Densest packings on the honeycomb lattice that avoid given separations

The infinite honeycomb lattice consists of the integer points (x, y) with x − y not divisible by 3, with metric R² = x² + xy + y². Each site has an occupation n = 0 or 1. Pairs fall into symmetry classes, and no two particles may form a pair of an excluded class.

class | R² | example | pairs per site
2 | 3 | (2,0) to (0,1) | 3
5 | 9 | (−2,0) to (1,0) | 3
7 | 13 | (4,0) to (0,1) | 3
8 | 16 | (−2,0) to (2,0) | 3/2
9 | 19 | (−2,0) to (1,2) | 3

Bound the greatest density θ of this hard-core gas, over all configurations, when the excluded classes are {2, 5}, {2, 5, 7}, {2, 5, 7, 8} or {2, 5, 7, 8, 9}.

An inequality that holds in every state of a small cluster can be averaged over all the cluster's symmetry images. That makes it a linear constraint on θ = ⟨n⟩ in any configuration, periodic or not. Below, a, b, c, … are the values on a cluster's sites, in order, and brackets give the classes of their pairs.

Excluding {2, 5}.
On the pair a (2,0), b (0,1) [excluded], ⟨(1−a)(1−b)⟩ = 1 − 2θ ≥ 0. Hence θ ≤ 1/2.
On the equilateral triangle a (2,0), b (0,1), c (1,2) [all pairs excluded], only one particle fits, so 1 − 3θ ≥ 0. Hence θ ≤ 1/3.
On the rhombus a (1,−1), b (−1,0), c (2,0), d (0,1) [all pairs excluded], only one particle fits, so 1 − 4θ ≥ 0. Hence θ ≤ 1/4.
With particles only at (1,0), (0,1), with periods (2,2), (−2,4) (8-site 2×2 cell), θ = 1/4 is attained.

Excluding {2, 5, 7}. The bound θ ≤ 1/4 still holds.
With particles only at (0,1), (2,1), with periods (2,2), (−2,4) (8-site 2×2 cell), θ = 1/4 is attained.

Excluding {2, 5, 7, 8}.
On a (2,−2), b (3,−2), c (0,−1), d (1,−1), e (3,−1), f (4,−1), g (−1,0), k (1,0), l (2,0), m (4,0), o (−1,1), p (0,1), r (2,1), s (3,1), t (−2,2), u (0,2), v (1,2), w (3,2), β (−2,3), γ (−1,3), ζ (1,3), η (2,3), κ (−1,4), ξ (0,4), add these lines, whose means follow the arrows:
  −(a + b + c + f + g + m + t + w + β + η + κ + ξ) − 2(d + e + o + s + γ + ζ) − 8(k + l + p + r + u + v) → −72θ
  4(kl + kp + lr + pu + rv + uv) + 2(dk + el + op + rs + uγ + vζ) − 2(ab + ad + be + cd + cg + ef + fm + go + ms + ot + sw + tβ + wη + βγ + γκ + ζη + ζξ + κξ) → 0, in a further class 1, with R² = 1
  6(kv + lu + pr) − 3(de + do + es + oγ + sζ + γζ) → 0, in a further class 3, with R² = 4
  au + bv + cr + fp + gv + kw + kκ + lt + lξ + mu + pη + rβ − 2(am + bg + cβ + fη + tξ + wκ) → 0, in a further class 6, with R² = 12
  aζ + bγ + cζ + dη + dξ + eβ + eκ + fγ + gs + mo + ow + st − (aw + aβ + bt + bη + cm + cκ + fg + fξ + gξ + mκ + tη + wβ) → 0, in a further class 10, with R² = 21
Over 927 allowed states the least sum is −12, so 1 − 6θ ≥ 0. Hence θ ≤ 1/6.
With particles only where 4x − y ≡ 1, 14 mod 18 (12-site cell), θ = 1/6 is attained.

Excluding {2, 5, 7, 8, 9}.
On a cluster of 18 sites, optimized weights (not listed), checked on all 169 allowed states, give 19 − 115θ ≥ 0. Hence θ ≤ 19/115.
With particles only where 7x − y ≡ 1, 11, 23, 28, 41, 46 mod 57 (38-site √19×√19 cell), θ = 3/19, which is 16/2185 short.

excluded classes | sites in the largest cluster that the bound uses | upper bound | packing's density | gap relative to that density
{2, 5} | 4 | 1/4 | 1/4 | 0
{2, 5, 7} | 4 | 1/4 | 1/4 | 0
{2, 5, 7, 8} | 24 | 1/6 | 1/6 | 0
{2, 5, 7, 8, 9} | 18 | 19/115 | 3/19 | 4.6%